Building a superpotential for a harmonic trap with a soft Coulomb centre in two dimensions, one function at a time

In the continuum in two dimensions, H = −½∇² + V(r) (ħ = 1, unit mass), with V(r) = r²/2 + 10/√(1 + r²). Bound the lowest level E with m = 0 and with |m| = 2 by factorizing H. Errors are relative to the kinetic energy.

Bounds are rounded outwards (lower ones down, upper ones up); bounds on L may have an extra margin. Errors come from the printed numbers, unless stated otherwise.

For m = 0 and any φ(r), let A = d/dr − 1/(2r) + φ. On reduced radial functions H = ½A†A + L, where L = V + ½(φ′ + φ/r − φ²), so E ≥ inf L (Barta), as A†A ≥ 0. If the solution of Au = 0 has a finite norm and energy, it gives the upper bound ⟨L⟩. Maximizing inf L is a convex problem. Of 33 candidate terms, each step adds the one that does best and can be rounded and proved in interval arithmetic, with near ties going to the shorter formula. A few of the others, picked by rank, are compared with it, using unrounded and uncertified optima. The tables give each step's bounds, L at a few radii, and the time to round and prove the lower bound. Errors are measured from the middle of the node count's interval.

1. Alone, r e^(−r²) leaves an error of 174%. Using r instead would make it about the same, and using r/√(25 + r²) instead would make it 1.1 times as large. With φ = −3r e^(−r²), L = 0.5r² + 10/√(1 + r²) − 3e^(−r²) + 3r²e^(−r²) − 4.5r²e^(−2r²) ≥ 6.623, tightest at r ≈ 0.56 and 2.1.
2. Adding r removes 26% of the error. That gain would be 89% as large with r/√(25 + r²), 67% with √(0.5 + r) and under 1% with 1/r. With φ = −3r e^(−r²) + 0.2r, L = 0.2 + 0.48r² + 10/√(1 + r²) − 3e^(−r²) + 3.6r²e^(−r²) − 4.5r²e^(−2r²) ≥ 6.767, tightest at r ≈ 2.1. Here u = √r exp(−0.1r² − 1.5e^(−r²)).
3. Adding r/(1 + r²) removes 98% of the error. That gain would be 98% as large with r e^(−0.25r²), under 1% with e^(−r) and under 1% with a constant. With φ = 0.17r e^(−r²) + 0.92r − 3.722r/(1 + r²), L = 0.92 + 0.0768r² + 10/√(1 + r²) − 3.722/(1 + r²) + 3.42424r²/(1 + r²) − 3.204642r²/(1 + r²)² + 0.17e^(−r²) − 0.3264r²e^(−r²) + 0.63274r²e^(−r²)/(1 + r²) − 0.01445r²e^(−2r²) ≥ 7.1679, tightest at r ≈ 1.3 and 2.3.
4. Adding r e^(−0.5r) removes 61% of the error. That gain would be 89% as large with r/√(0.25 + r²). With φ = −0.02r e^(−r²) + 0.968r − 3.16r/(1 + r²) − 0.42r e^(−0.5r), φ′ = 0.02(2r² − 1)e^(−r²) + 0.968 + 3.16(1 + r)(r − 1)/(1 + r²)² + 0.21(r − 2)e^(−0.5r) and L ≥ 7.1718, tightest at r ≈ 1.3 and 2.2.
5. Adding r/(4 + r²) removes 66% of the error. That gain would be 84% as large with r/√(1 + r²). With φ = 0.1r e^(−r²) + 0.949r − 3.47r/(1 + r²) − 0.95r e^(−0.5r) + 2.181r/(4 + r²), φ′ = 0.1(1 − 2r²)e^(−r²) + 0.949 + 3.47(1 + r)(r − 1)/(1 + r²)² + 0.475(r − 2)e^(−0.5r) − 2.181(2 + r)(r − 2)/(4 + r²)² and L ≥ 7.17343, tightest at r ≈ 1.4 and 2.3.

A validated node count gives 7.17427327 < E < 7.17427328, with a kinetic energy near 0.316.
step | lower | error | upper | error | L(0.5) | L(1.3) | L(1.9) | L(2.5) | L(3) | time
1 | 6.623 | 174% | u ∉ L² | – | 6.635 | 7.065 | 6.662 | 6.869 | 7.665 | 20 ms
2 | 6.767 | 129% | 7.639 | 147% | 6.946 | 7.418 | 6.849 | 6.951 | 7.686 | 20 ms
3 | 7.1679 | 2.0% | 7.174373 | 0.032% | 7.2432 | 7.1682 | 7.1705 | 7.1688 | 7.1944 | 60 ms
4 | 7.1718 | 0.78% | 7.174327 | 0.017% | 7.2645 | 7.1720 | 7.1721 | 7.1720 | 7.1727 | 0.1 s
5 | 7.17343 | 0.27% | 7.1742780 | 0.0015% | 7.2035 | 7.17353 | 7.17367 | 7.17352 | 7.17493 | 0.2 s

Refitting without one term multiplies the final unrounded error by 2.5 (r e^(−r²)), 130 (r), 81 (r/(1 + r²)), 4.6 (r e^(−0.5r)) and 3.0 (r/(4 + r²)). At step 4 the dual optimum (uncertified), the lowest-energy distribution that these terms can't rule out, puts probabilities 0.365, 0.613 and 0.022 at r ≈ 1.24, 2.30 and 3.78. Its ⟨r⟩ ≈ 1.95 and ⟨V⟩ ≈ 6.85 compare with the true 1.94 and 6.86.

For |m| = 2, L = V + ½(φ′ + 5φ/r − φ²).

1. Alone, r leaves an error of 33%. Using r/√(100 + r²) instead would make it about the same, and using r/(100 + r²) instead would make it 1.1 times as large. With φ = 0.6r, L = 1.8 + 0.32r² + 10/√(1 + r²) ≥ 7.479, tightest at r ≈ 2.3. Here u = r^(5/2) exp(−0.3r²).
2. Adding r e^(−0.25r²) removes 90% of the error. That gain would be 89% as large with r/(4 + r²). With φ = 0.78r − 0.784r e^(−0.25r²), L = 2.34 + 0.1958r² + 10/√(1 + r²) − 2.352e^(−0.25r²) + 0.80752r²e^(−0.25r²) − 0.307328r²e^(−0.5r²) ≥ 7.75, tightest at r ≈ 1.9 and 2.9. Here u = r^(5/2) exp(−0.39r² − 1.568e^(−0.25r²)).
3. Adding r e^(−r²) removes 76% of the error. That gain would be 98% as large with r/(1 + r²). With φ = 0.77r − 0.781r e^(−0.25r²) − 0.58r e^(−r²), L = 2.31 + 0.20355r² + 10/√(1 + r²) − 2.343e^(−0.25r²) + 0.79662r²e^(−0.25r²) − 0.3049805r²e^(−0.5r²) − 1.74e^(−r²) + 1.0266r²e^(−r²) − 0.45298r²e^(−1.25r²) − 0.1682r²e^(−2r²) ≥ 7.7719, tightest at r ≈ 1.8 and 2.6.

A validated node count gives 7.778742 < E < 7.778743, with a kinetic energy near 0.911.
step | lower | error | upper | error | L(0.9) | L(1.7) | L(2.2) | L(2.8) | L(4) | time
1 | 7.479 | 33% | 7.844 | 7.2% | 9.492 | 7.795 | 7.487 | 7.672 | 9.345 | 20 ms
2 | 7.75 | 3.2% | 7.7809 | 0.24% | 8.379 | 7.758 | 7.758 | 7.751 | 8.090 | 30 ms
3 | 7.7719 | 0.75% | 7.77911 | 0.040% | 7.7921 | 7.7722 | 7.7733 | 7.7737 | 8.1811 | 70 ms

At step 2 the dual optimum (uncertified), the lowest-energy distribution that these terms can't rule out, puts probabilities 0.655 and 0.345 at r ≈ 1.82 and 2.93. Its ⟨r⟩ ≈ 2.20 and ⟨V⟩ ≈ 6.83 compare with the true 2.22 and 6.87.

These factorizations alone put the excitation energy between 0.5976 and 0.6057.